Five protons and five neutrons in the 0f7/2 shell with a delta force: bounds on the lowest I = 8, T = 0 level

Five protons and five neutrons occupy one j = 7/2 orbit, a finite basis of 16 states, as in the simplest model of ⁵⁰Mn on a ⁴⁰Ca core. In MeV,
H = −2 n₀ − 0.52 n₁ − 0.48 n₂ − 0.25 n₃ − 0.23 n₄ − 0.23 n₅ − 0.12 n₆ − 0.41 n₇,
where n_J counts the pairs of angular momentum J = 0, …, 7 (isospin 1 for even J, 0 for odd). The pair energies are those of an attractive contact force whose spin-triplet strength is 0.5 times its singlet strength, scaled and rounded. Bound E, the lowest of the six levels with total spin I = 8 and isospin T = 0.

Bounds are rounded outwards (lower ones down, upper ones up), and the certificate's collected terms down. Gaps and percentages come from the printed numbers.

⟨H⟩ depends only on the mean n_J ≥ 0, so minimizing it under any conditions that every state obeys bounds E from below. There are 10·9/2 = 45 pairs, so E ≥ 45·(−2) = −90. Written as a sum over pairs, T² fixes Y = n₀ + n₂ + n₄ + n₆ at T(T + 1)/2 + 3·10·8/8 = 30. Likewise I² fixes X = 2 n₁ + 6 n₂ + 12 n₃ + 20 n₄ + 30 n₅ + 42 n₆ + 56 n₇ at I(I + 1) + 10·8·j(j + 1) = 72 + 1260 = 1332. These sum rules give −44.128, at n₀ = 128/7, n₆ = 82/7 and n₇ = 15.

The square of the rank-k multipole operator (k = 2, …, 7) can't be negative. Recoupled into pairs, it is G_k = 10 + 2 Σ R_k(J) n_J ≥ 0, with R_k(J) = −8(−1)^J{7/2 7/2 J; 7/2 7/2 k} (a 6j symbol). The isovector one (k ≥ 1) is G′_k = 30 + 2 (Σ_(J even) − 3 Σ_(J odd)) R_k(J) n_J ≥ 0. The six holes form pairs too. In a channel of w = 2J + 1 (singlet) or 3(2J + 1) (triplet) states, reordering the operators counts h_J = n_J + w(1 − 2·10/16) ≥ 0 of them, so n₀ ≥ 3/4, n₁ ≥ 3/4, n₂ ≥ 15/4, n₃ ≥ 7/4, n₄ ≥ 27/4, n₅ ≥ 11/4, n₆ ≥ 39/4 and n₇ ≥ 15/4. The SO(5) quasi-spin Casimir gives n₀ = [(10 − v)(12 − v)/4 + t(t + 1)]/8 at seniority v and reduced isospin t. State counting allows (v, t) = (4, 1) and (6, 0), with n₀ = 7/4 and 3/4, so n₀ ≤ 7/4.

Of these 22 inequalities the minimum violates 13. Each step imposes the violated one that raises the bound most. Only the closest runners-up are named, and bounds come from the unrounded minima.
1. Imposing n₀ ≤ 7/4 gives E ≥ −19.985, at n₀ = 7/4, n₂ = 463/24, n₆ = 215/24 and n₇ = 15. In its place, G₇ (which was −27) would give −29.222, G′₃ (which was −38) would give −30.447 and G₅ (which was −29) would give −31.164.
2. G′₁ = 30 − (126 n₀ − 354 n₁ + 102 n₂ − 234 n₃ + 46 n₄ − 18 n₅ − 42 n₆ + 294 n₇)/63 is −68.8 there. Imposing G′₁ ≥ 0 gives E ≥ −17.830, at n₀ = 7/4, n₁ = 361/72, n₂ = 565/48, n₆ = 791/48 and n₇ = 719/72. In its place, G₇ (which was −12) would give −18.302, n₅ ≥ 11/4 would give −18.775 and n₃ ≥ 7/4 would give −18.935.
3. G₃ = 10 − (462 n₀ + 286 n₁ + 22 n₂ − 186 n₃ − 202 n₄ + 6 n₅ + 238 n₆ − 98 n₇)/231 is −13.6 there. Imposing G₃ ≥ 0 gives E ≥ −16.710, at n₀ = 7/4, n₁ = 361/72, n₂ ≈ 5.55, n₄ ≈ 10.18, n₆ ≈ 12.52 and n₇ = 719/72. In its place, G′₇ (which was −8.0) would give −17.043.
4. Imposing n₅ ≥ 11/4 gives E ≥ −16.149, at n₀ = 7/4, n₁ ≈ 3.69, n₂ ≈ 5.99, n₄ ≈ 9.46, n₅ = 11/4, n₆ ≈ 12.80 and n₇ ≈ 8.56. In its place, G′₂ (which was −29) would give −16.149.
5. Imposing n₃ ≥ 7/4 gives E ≥ −15.962, at n₀ = 7/4, n₁ = 163/72, n₂ ≈ 7.38, n₃ = 7/4, n₄ ≈ 7.18, n₅ = 11/4, n₆ ≈ 13.69 and n₇ = 593/72. In its place, G′₂ (which was −9.0) would give −15.973.
Now all 22 hold. For a certificate, subtract the conditions with rounded multipliers, collect terms, and give all 45 pairs the lowest coefficient:
H ≥ H − 1.29 (7/4 − n₀) − 0.04979 G′₁ − 0.0825 G₃ − 0.2041 h₅ − 0.1065 h₃ − 0.2702 (Y − 30) − 0.008981 (X − 1332)
≥ 16.24014 − 0.71562 n₀ − 0.71560 n₁ − 0.71562 n₂ − 0.71564 n₃ − 0.71561 n₄ − 0.71562 n₅ − 0.71560 n₆ − 0.71559 n₇
≥ 16.24014 − 45·0.71564 ≥ −15.964. The unrounded certificate, which isn't printed, proves the stronger −15.962.
Leaving out one group at a time, the linear program falls to −18.070 without seniority, to −16.403 without the G′_k, to −16.060 without the hole pairs and to −16.010 without the odd-rank G_k, and can spare the even-rank G_k.

Trial states in this sector bound E from above. One of greatest G₂, with n_J ≈ 1.24, 1.29, 6.39, 2.71, 9.10, 3.74, 13.28, 7.26, gives E ≤ −14.412. The best I = 8, T = 0 vector in 68 determinants (50 ms), with n_J ≈ 1.73, 1.23, 5.15, 2.57, 10.15, 4.13, 12.97, 7.08, gives E ≤ −14.952. The best vector's excess of 1.012 MeV over −15.964 comes from the certificate's terms (multiplier times value in the unrounded state), led by 0.0825·5.01 for G₃ (40.8%), 0.2041·1.38 for h₅ (27.8%), 0.04979·4.02 for G′₁ (19.8%), 0.1065·0.817 for h₃ (8.6%) and 1.29·0.0216 for (7/4 − n₀) (2.8%).

For O of the form a†a†a† (T1) or a†a†a (T2), the three-body terms of O†O + OO† ≥ 0 cancel, which leaves 37 matrix conditions on the n_J, of size ≤ 8. Step 5 violates 14, above all T2 at rank 1/2 and isospin 1/2. That one implies −106 n₀ − 100 n₁ − 5 n₂ + 132 n₃ + 116 n₄ − 19 n₅ − 78 n₆ + 40 n₇ ≥ 0, where step 5 has −176, and this cut alone gives −15.823. With all 37, a minimum (uncertified) has n_J ≈ 1.75, 1.63, 6.52, 2.37, 8.01, 3.52, 13.72, 7.48.
conditions | E ≥ | gap | time
sum rules | −44.128 | 2156% | <1 ms
linear program | −15.962 | 75% | 3 ms
+ T1 | −15.864 | 67% | 30 ms
+ T2 | −15.432 | 35% | 40 ms
Gaps to the upper bound are shares of the 1.353 MeV of binding below −13.599, the mean energy of all T = 0 states. So −15.432 ≤ E ≤ −14.952 MeV, with the lower bound from the T2 row, whose own certificate isn't printed.

Nearby spins have these numbers of levels, two lower bounds and upper bound.
I | levels | linear program | + T1, T2 | E ≤
4 | 8 | −16.426 | −15.909 | −15.240
5 | 12 | −17.307 | −16.849 | −16.208
6 | 9 | −16.232 | −15.707 | −15.464
7 | 11 | −17.074 | −16.609 | −16.210
8 | 6 | −15.962 | −15.432 | −14.952
9 | 8 | −15.800 | −15.267 | −15.053
10 | 4 | −15.608 | −15.083 | −14.434
11 | 4 | −15.397 | −14.880 | −14.559
A further trial vector, of unrestricted spin, puts the lowest T = 0 level at or below −16.241. Run on all 14 possible spins, listed or not, the linear program leaves I = 1, 2, 3, 4, 5 or 7 for it, the least bound among the rest being −16.232 at I = 6. Adding T1 and T2 leaves I = 1, 3, 5 or 7, the least bound among the rest being −16.036 at I = 2.